Delsarte–Yudin bounds for 23 axes on ℝP³ with the flat-topped repulsion exp(−(r/0.6)⁸)

N = 23 undirected axes in ℝ⁴ act as classical particles. Two at an angle θ have the distance r = sin θ. (As unit quaternions they are orientations of a rigid body, and θ is half the rotation angle.) The energy E sums exp(−(r/0.6)⁸) over all 253 pairs, and E₀ is its minimum. Particles may coincide.

Bounds are rounded outwards (lower ones down, upper ones up). Gaps and the slack on the trial come from the printed bounds.

Write exp(−(r/0.6)⁸) as f(t), with t = cos²θ. The zonal polynomials of ℝP³ are P₁ = (4t − 1)/3, P₂ = (16t² − 12t + 1)/5, P₃ = (64t³ − 80t² + 24t − 1)/7, P₄ = (256t⁴ − 448t³ + 240t² − 40t + 1)/9, P₅ = (1024t⁵ − 2304t⁴ + 1792t³ − 560t² + 60t − 1)/11, … By the addition theorem, each structure factor S_k = 1 + (2/23) Σ_pairs P_k(t) is a sum of squares. For h = Σ c_k P_k,
E = 264.5 c₀ − 11.5 h(1) + Σ_pairs (f − h) + 11.5 Σ_(k≥1) c_k S_k,
so E₀ ≥ 264.5 c₀ − 11.5 h(1) if h ≤ f and c₁, c₂, … ≥ 0. Numerically f = 0.0929 + 0.584 P₁ + 0.694 P₂ + 0.104 P₃ − 0.449 P₄ − 0.325 P₅ + 0.134 P₆ + … The negative P₄ term rules out h = f.

Linear programs find h, and interval arithmetic proves h ≤ f. The dual optimum (uncertified) gives a particle w partners at each contact point t, and its first negative S_k shows the least degree worth trying next. Up to degree 1 nothing beats h = 0 noticeably.
degree | t (w) with w ≥ 0.01 | f(t) | lower bound | next S_k ≤ −0.002 (k ≤ 20) | seconds
2 | 0 (10), 0.395 (12) | <10⁻¹², 0.0003 | 0.046 | S₃ = −0.52 | 0.05
3 | 0.034 (11.8), 0.428 (10.2) | <10⁻¹², 0.002 | 0.198 | S₆ = −0.70 | 0.04
6 | 0 (5.7), 0.078 (6.5), 0.432 (9.8) | <10⁻¹², <10⁻¹², 0.002 | 0.234 | – | 0.08

The best of 300 descents has, numerically, 10 kinds of site, with t from 4×10⁻⁶ to 0.517. Its S_k start 0.0024, 0.0051, 0.045, 2.4, 0.90, 0.40. Its verified energy gives 0.234 ≤ E₀ ≤ 0.609. Relative to the upper bound, the gap is 92% at degree 2, 67% at 3 and 62% at 6.

A short certificate is exactly
h = 0.0111 + 0.077 P₁ + 0.105 P₂ + 0.047 P₃,
with h ≤ f proved on 12 subintervals. It has h(1) = 0.2401 against f(1) = 1, so E₀ ≥ 0.174. Its slack on the trial is 0.435. From unrounded values, the S_k supply 7.6% of that, including S₃ (5.7%). The table shares out the rest, assigning the trial's pairs to the nearest local minimum of f − h.
t | P₁, P₂, P₃ | f | h | pairs | share of slack
0.033 | −0.289, 0.124, −0.042 | <10⁻¹² | −0.0001 | 142 | 17.7%
0.428 | 0.237, −0.241, −0.052 | 0.0017 | 0.0016 | 111 | 74.7%
1 | 1, 1, 1 | 1.0000 | 0.2401 | 0 | 0%

The same h gives E₀ ≥ 0.00555N² − 0.12005N for every N.
N | lower | trial's sites × occupancy | upper
21 | −0.074 | 21×1 | 0.129
22 | 0.045 | 22×1 | 0.269
23 | 0.174 | 23×1 | 0.609
24 | 0.31 | 2×2 + 20×1 | 2.28
25 | 0.46 | 2×2 + 21×1 | 2.66
A negative bound says less than E₀ ≥ 0, which holds as f ≥ 0.